Exactly solvable pieces for the mixed-spin (1/2, 5/2) Heisenberg model on a bond-depleted body-centred cubic lattice, J = (2/3, 1, 2/3, 1)

Spins 1/2 (A sites) and 5/2 (B sites) sit on an infinite body-centred cubic lattice with 1/3 of its bonds removed. Its 3D cell has three sites (A, B1, B2), and A(1,0,0) is A shifted by (1,0,0) cells. Each cell's eight bonds form four symmetry classes:
class 1, J₁ = 2/3: B1–B2 (making dimers)
class 2, J₂ = 1: A–A(1,0,0) (making chains)
class 3, J₃ = 2/3: B1–B2(0,0,1), B1–B2(0,1,1) (making chains)
class 4, J₄ = 1: A–B1(−1,0,0), A–B1(−1,−1,0), A–B2, A–B2(0,−1,0) (making one-dimensional strands)
H = Σ J Sᵢ·Sⱼ counts each bond once, with ħ = 1. Bound the ground-state energy per site, e.

Decimal bounds are rounded outwards (lower ones down, upper ones up). Gaps and percentages come from the printed numbers.

Let cₖ be the mean of ⟨S·S⟩ over class k. The classes have 1/3, 1/3, 2/3 and 4/3 bonds per site, so e = (2/9)c₁ + (1/3)c₂ + (4/9)c₃ + (4/3)c₄. An operator inequality on a small piece, averaged over its symmetry copies, constrains c₁, c₂, c₃ and c₄ in any state. Minimizing e under such constraints gives a lower bound. A piece's sites are numbered as listed, and a sum of spins shares its letter with its quantum number.

Single bonds allow −35/4 ≤ c₁, c₃ ≤ 25/4 for spins 5/2 and 5/2, −3/4 ≤ c₂ ≤ 1/4 for spins 1/2 and 1/2 and −7/4 ≤ c₄ ≤ 5/4 for spins 1/2 and 5/2, so e ≥ −101/12, with the optimum c = (−35/4, −3/4, −35/4, −7/4).

Stars.
(a) On the four-arm star {A, B2, B1(−1,0,0), B2(0,−1,0), B1(−1,−1,0)}, K = S₂+S₃+S₄+S₅ and T = S₁+K give S₁·K = (1/2)T(T+1) − (1/2)K(K+1) − 3/8, with minimum −11/2 at (K, T) = (10, 19/2) (next −5 at (9, 17/2), then −9/2 at (8, 15/2)). Its four bonds of class 4 give 4c₄ ≥ −11/2, which the last optimum's −7 violates.
(b) On the five-arm star {B1, A(1,0,0), A(1,1,0), B2, B2(0,0,1), B2(0,1,1)}, K = S₂+…+S₆ and T = S₁+K give S₁·K = (1/2)T(T+1) − (1/2)K(K+1) − 35/8, with minimum −95/4 at (K, T) = (17/2, 6) (next −85/4 at (15/2, 5), then −75/4 at (13/2, 4)). Its bonds 1–4 (class 1), 1–5, 1–6 (class 3) and 1–2, 1–3 (class 4) give c₁ + 2c₃ + 2c₄ ≥ −95/4, which the last optimum's −119/4 violates.
(c) On the six-arm star {A, A(1,0,0), A(−1,0,0), B2, B1(−1,0,0), B2(0,−1,0), B1(−1,−1,0)}, K = S₂+…+S₇ and T = S₁+K give S₁·K = (1/2)T(T+1) − (1/2)K(K+1) − 3/8, with minimum −6 at (K, T) = (11, 21/2) (next −11/2 at (10, 19/2), then −5 at (9, 17/2)). Its bonds 1–2, 1–3 (class 2) and 1–4, 1–5, 1–6, 1–7 (class 4) give 2c₂ + 4c₄ ≥ −6, which the last optimum's −17/2 violates.
By (a), (b) and (c), e = (1/18)(4c₄) + (2/9)(c₁ + 2c₃ + 2c₄) + (1/6)(2c₂ + 4c₄) ≥ −11/36 − 95/18 − 1 = −79/12, now at c = (−17/2, −1/4, −25/4, −11/8).

Complete multipartite pieces.
(d) On the square {A, B1, A(1,0,0), B2} (opposite corners first), K = S₁+S₂, L = S₃+S₄ and T = K+L give K·L = (1/2)T(T+1) − (1/2)L(L+1) − (1/2)K(K+1), with minimum −12 at (K, L, T) = (3, 3, 0) (next −11 at (3, 3, 1)). Its bonds 2–4 (class 1), 1–3 (class 2) and 1–4, 2–3 (class 4) give c₁ + c₂ + 2c₄ ≥ −12, which the last optimum's −23/2 satisfies.
They gain nothing, as c = (−17/2, −1/4, −25/4, −11/8) still satisfies all 3 inequalities kept for these pieces. The others are 4c₄ ≥ −6, from equal weights on the square {A, A(0,1,0), B2, B1(−1,0,0)} (opposite corners first); and 2c₃ + 2c₄ ≥ −18, from equal weights on the square {A, B1(0,−1,−1), B2, B2(0,−1,0)} (opposite corners first).

Trial states give upper bounds.
Put B2 down and A and B1 up, reversing with each step along the first axis. Then 1 of 1, 1 of 1, 2 of 2 and 4 of 4 bonds are antiparallel, so c = (−25/4, −1/4, −25/4, −5/4) and e ≤ −71/12 < −5.9166.
On each antiparallel bond, with i up and j down, now apply exp(−2iθ SˣᵢSʸⱼ), and write s = sin θ, u = cos θ. These gates commute, and a partner of spin S shortens a site's mean spin by u^(2S). Summing 2S over a site's partners gives m = 22 (A) and 17 (B1, B2). With g = uᵐ⁻¹, a gated bond's ⟨S·S⟩ is multiplied by gᵢgⱼ + s(gᵢ + gⱼ):
  c₁ = −(25/4)u³² − (25/2)su¹⁶
  c₂ = −(1/4)u⁴² − (1/2)su²¹
  c₃ = −(25/4)u³² − (25/2)su¹⁶
  c₄ = −(5/4)u³⁷ − (5/4)su¹⁶ − (5/4)su²¹
At s = 0.06, c ≈ (−6.6282, −0.2607, −6.6282, −1.3144) and e ≤ −6.2582.

Each row keeps the pieces above it, except in the last column. Gaps run from the exact fractions above to the −6.2582 of the gated state, relative to its magnitude.
pieces added | inequalities kept for these pieces (the strongest for each left side) | e ≥ | gap | e ≥ from these and single bonds
single bonds | 8 | −8.4167 | 34% | −8.4167
stars | 18 | −6.5834 | 5.2% | −6.5834
complete multipartite pieces | 3 | −6.5834 | 5.2% | −7.4167
The last column also rests on:
  for complete multipartite pieces, e = (1/9)c₂ + (2/9)(c₁ + c₂ + 2c₄) + (1/9)(4c₄) + (2/9)(2c₃ + 2c₄) ≥ −1/12 − 8/3 − 2/3 − 4 = −89/12
Of the inequalities kept in all rows together, 15 aren't printed above, as no bound in the table needs them.

So −6.5834 ≤ e ≤ −6.2582. The gated state leaves slack 0.2424 in (a), 1.2366 in (b) and 0.2210 in (c). Multiplied by 1/18, 2/9 and 1/6, that is 4%, 85% and 11% of the gap of 0.3252. With e ≤ −6.2582, single bonds and the lettered inequalities force c₁ ≤ −2.036; c₃ ≤ −5.393; −1.375 ≤ c₄ ≤ −0.821.

Varying J₄ alone also uses:
  2c₂ ≥ −1, from equal weights on the two-arm star {A, A(1,0,0), A(−1,0,0)}
  c₁ + 2c₃ ≥ −85/4, from equal weights on the three-arm star {B1, B2, B2(0,0,1), B2(0,1,1)}
The bound is then a broken line:
J₄ | optimal c | e ≥
0 to 5/6 | (−35/4, −1/2, −25/4, −5/4) | −44/9 − (5/3)J₄
5/6 to 2 | (−17/2, −1/4, −25/4, −11/8) | −19/4 − (11/6)J₄